Ternary alloy on the honeycomb lattice: how to share the energy among clusters

The infinite honeycomb lattice consists of the integer points (x, y) with x − y not divisible by 3, with metric R² = x² + xy + y². Each site holds an atom X, Y or Z. An X or Y has the energy −μ, and a pair of them has V, labelled by its symmetry class and species. Z has no energy.

class | R² | example | pairs per site
1 | 1 | (1,0) to (0,1) | 3/2
3 | 4 | (−1,0) to (1,0) | 3/2

Bound the ground-state energy per site, E₀, for (V₁_XX, V₁_YY, V₁_XY, V₃_XX, V₃_YY, V₃_XY, μ_X, μ_Y) = (4, 4, 1, −1, 2, 4, 6, 2), (6, 3, −4, −3, 5, 3, 6, 3) and (8, 5, 1, −2, 5, 9, 8, 8).

With θ and P the fractions of sites and of ordered pairs that hold those species, the energy per site is E = (3/2)V₁_XX P₁_XX + (3/2)V₁_YY P₁_YY + 3V₁_XY P₁_XY + (3/2)V₃_XX P₃_XX + (3/2)V₃_YY P₃_YY + 3V₃_XY P₃_XY − μ_X θ_X − μ_Y θ_Y. If a cluster's energy ε averages to E over its symmetry images, then E₀ ≥ min ε. Equal shares divide each coefficient by the number of such terms in the cluster. Optimized shares, from a linear program, move weight between terms that are congruent under the lattice's symmetries. Consistent marginals also allow differences of congruent products that are not in H, which average to zero too. Every bound is checked exactly on all states. The clusters need not be nested, and a site's letter also stands for its value.

sites | cluster | terms in θ_X, θ_Y, P₁_XX, P₁_YY, P₁_XY, P₃_XX, P₃_YY, P₃_XY | states up to symmetry
4 | a (0,−1), b (−1,0), c (1,0), d (0,1) | 4, 4, 2, 2, 4, 2, 2, 4 | 27
6 | a (1,0), b (2,0), c (0,1), d (2,1), e (0,2), f (1,2) | 6, 6, 6, 6, 12, 3, 3, 6 | 92
7 | a (1,−1), b (−1,0), c (1,0), d (2,0), e (−1,1), f (0,2), g (1,2) | 7, 7, 4, 4, 8, 4, 4, 8 | 1134

The 4-site cluster can be checked by hand. The table below lists its states up to symmetry, with their sums of the terms in θ_X, θ_Y, P₁_XX, P₁_YY, P₁_XY, P₃_XX, P₃_YY, P₃_XY, and their energies.
For (4, 4, 1, −1, 2, 4, 6, 2), equal shares for (θ_X, θ_Y, P₁_XX, P₁_YY, P₁_XY, P₃_XX, P₃_YY, P₃_XY) are (−3/2, −1/2, 3, 3, 3/4, −3/4, 3/2, 3), which gives ε₁ ≥ −15/4.
For (6, 3, −4, −3, 5, 3, 6, 3), equal shares are (−3/2, −3/4, 9/2, 9/4, −3, −9/4, 15/4, 9/4), which gives ε₂ ≥ −9.
For (8, 5, 1, −2, 5, 9, 8, 8), equal shares are (−2, −2, 6, 15/4, 3/4, −3/2, 15/4, 27/4), which gives ε₃ ≥ −27/4.

abcd | sums of its terms | 4ε₁ | 4ε₂ | 4ε₃
ZZZZ | 0, 0, 0, 0, 0, 0, 0, 0 | 0 | 0 | 0
ZZZX | 1, 0, 0, 0, 0, 0, 0, 0 | −6 | −6 | −8
ZZZY | 0, 1, 0, 0, 0, 0, 0, 0 | −2 | −3 | −8
ZZXX | 2, 0, 1, 0, 0, 0, 0, 0 | 0 | 6 | 8
ZZXY | 1, 1, 0, 0, 1, 0, 0, 0 | −5 | −21 | −13
ZZYY | 0, 2, 0, 1, 0, 0, 0, 0 | 8 | 3 | −1
ZXZX | 2, 0, 0, 0, 0, 0, 0, 0 | −12 | −12 | −16
ZXZY | 1, 1, 0, 0, 0, 0, 0, 0 | −8 | −9 | −16
ZXXZ | 2, 0, 0, 0, 0, 1, 0, 0 | −15 | −21 | −22
ZXXX | 3, 0, 1, 0, 0, 1, 0, 0 | −9 | −9 | −6
ZXXY | 2, 1, 0, 0, 1, 1, 0, 0 | −14 | −36 | −27
ZXYZ | 1, 1, 0, 0, 0, 0, 0, 1 | 4 | 0 | 11
ZXYX | 2, 1, 0, 0, 1, 0, 0, 1 | 1 | −18 | 6
ZXYY | 1, 2, 0, 1, 0, 0, 0, 1 | 14 | 6 | 18
ZYZY | 0, 2, 0, 0, 0, 0, 0, 0 | −4 | −6 | −16
ZYXX | 2, 1, 1, 0, 0, 0, 0, 1 | 10 | 12 | 27
ZYXY | 1, 2, 0, 0, 1, 0, 0, 1 | 5 | −15 | 6
ZYYZ | 0, 2, 0, 0, 0, 0, 1, 0 | 2 | 9 | −1
ZYYX | 1, 2, 0, 0, 1, 0, 1, 0 | −1 | −9 | −6
ZYYY | 0, 3, 0, 1, 0, 0, 1, 0 | 12 | 15 | 6
XXXX | 4, 0, 2, 0, 0, 2, 0, 0 | −6 | −6 | 4
XXXY | 3, 1, 1, 0, 1, 1, 0, 1 | 4 | −15 | 16
XXYY | 2, 2, 1, 1, 0, 0, 0, 2 | 32 | 27 | 61
XYXY | 2, 2, 0, 0, 2, 0, 0, 2 | 14 | −24 | 28
XYYX | 2, 2, 0, 0, 2, 1, 1, 0 | −7 | −36 | −17
XYYY | 1, 3, 0, 1, 1, 0, 1, 1 | 21 | 6 | 28
YYYY | 0, 4, 0, 2, 0, 0, 2, 0 | 28 | 36 | 28

For (4, 4, 1, −1, 2, 4, 6, 2), take species X where x − y ≡ 1 mod 3; otherwise species Z (2-site cell). Its moments (θ_X, θ_Y, P₁_XX, P₁_YY, P₁_XY, P₃_XX, P₃_YY, P₃_XY) are (1/2, 0, 0, 0, 0, 0, 0, 0), so E₀ ≤ −3. The table gives a lowest state of each cluster under equal shares, and its lower bounds. Gaps, in brackets, are relative to the ordering energy (a uniformly random configuration’s energy minus this one’s), 1/2 + 3 = 7/2. An entry “same” repeats the bound to its left.

sites | lowest state | equal | optimized | marginals
4 | ZXXZ | −15/4 (21%) | same | same
6 | ZXXZZX | −3 | same | same
7 | XZZXXXZ | −117/28 (34%) | −15/4 (21%) | −3

So E₀ = −3. On 7 sites equal shares pick XZZXXXZ, which, averaged over the cluster's symmetries, gives ⟨aˣ⟩ = 1 but ⟨bˣ⟩ = 0 (aˣ is 1 if a holds X, and otherwise 0), although these are congruent. On 7 sites optimized shares still allow ZXXZZZX (1/2) and XZZXXXZ (1/2), which give ⟨aˣbˣ⟩ = 0 but ⟨eˣfˣ⟩ = 1/2.

For (6, 3, −4, −3, 5, 3, 6, 3), take species Y where x − y ≡ 2 mod 6; species Z for 4; otherwise species X (4-site cell). Its moments are (1/2, 1/4, 1/6, 0, 1/6, 1/2, 0, 0), so E₀ ≤ −13/2. Gaps, in brackets, are relative to the ordering energy, −3/2 + 13/2 = 5.

sites | lowest state | equal | optimized | marginals
4 | ZXXY | −9 (50%) | same | same
6 | ZXXXXY | −13/2 | same | same
7 | XYZXXXY | −267/28 (61%) | −9 (50%) | −13/2

So E₀ = −13/2. On 7 sites equal shares pick XYZXXXY, which gives ⟨aʸcˣ⟩ = 0 but ⟨bʸeˣ⟩ = 1.

For (8, 5, 1, −2, 5, 9, 8, 8), take species X at (0,1), (2,1); species Y at (2,0), (3,1), (1,2); otherwise species Z, with periods (2,2), (−2,4) (8-site 2×2 cell). Its moments are (1/4, 3/8, 0, 0, 1/8, 1/4, 0, 0), so E₀ ≤ −43/8. Gaps, in brackets, are relative to the ordering energy, 2/3 + 43/8 = 145/24.

sites | lowest state | equal | optimized | marginals
4 | ZXXY | −27/4 (23%) | same | same
6 | ZXYZXY | −35/6 (7.6%) | same | same
7 | XYZXXXY | −213/28 (37%) | −27/4 (23%) | −35/6 (7.6%)

So −35/6 ≤ E₀ ≤ −43/8. On 7 sites equal shares pick XYZXXXY, which gives ⟨cʸ⟩ = 0 but ⟨bʸ⟩ = 1.

The linear programs for the two largest clusters took 0.04 s on 6 sites and 0.5 s on 7 sites.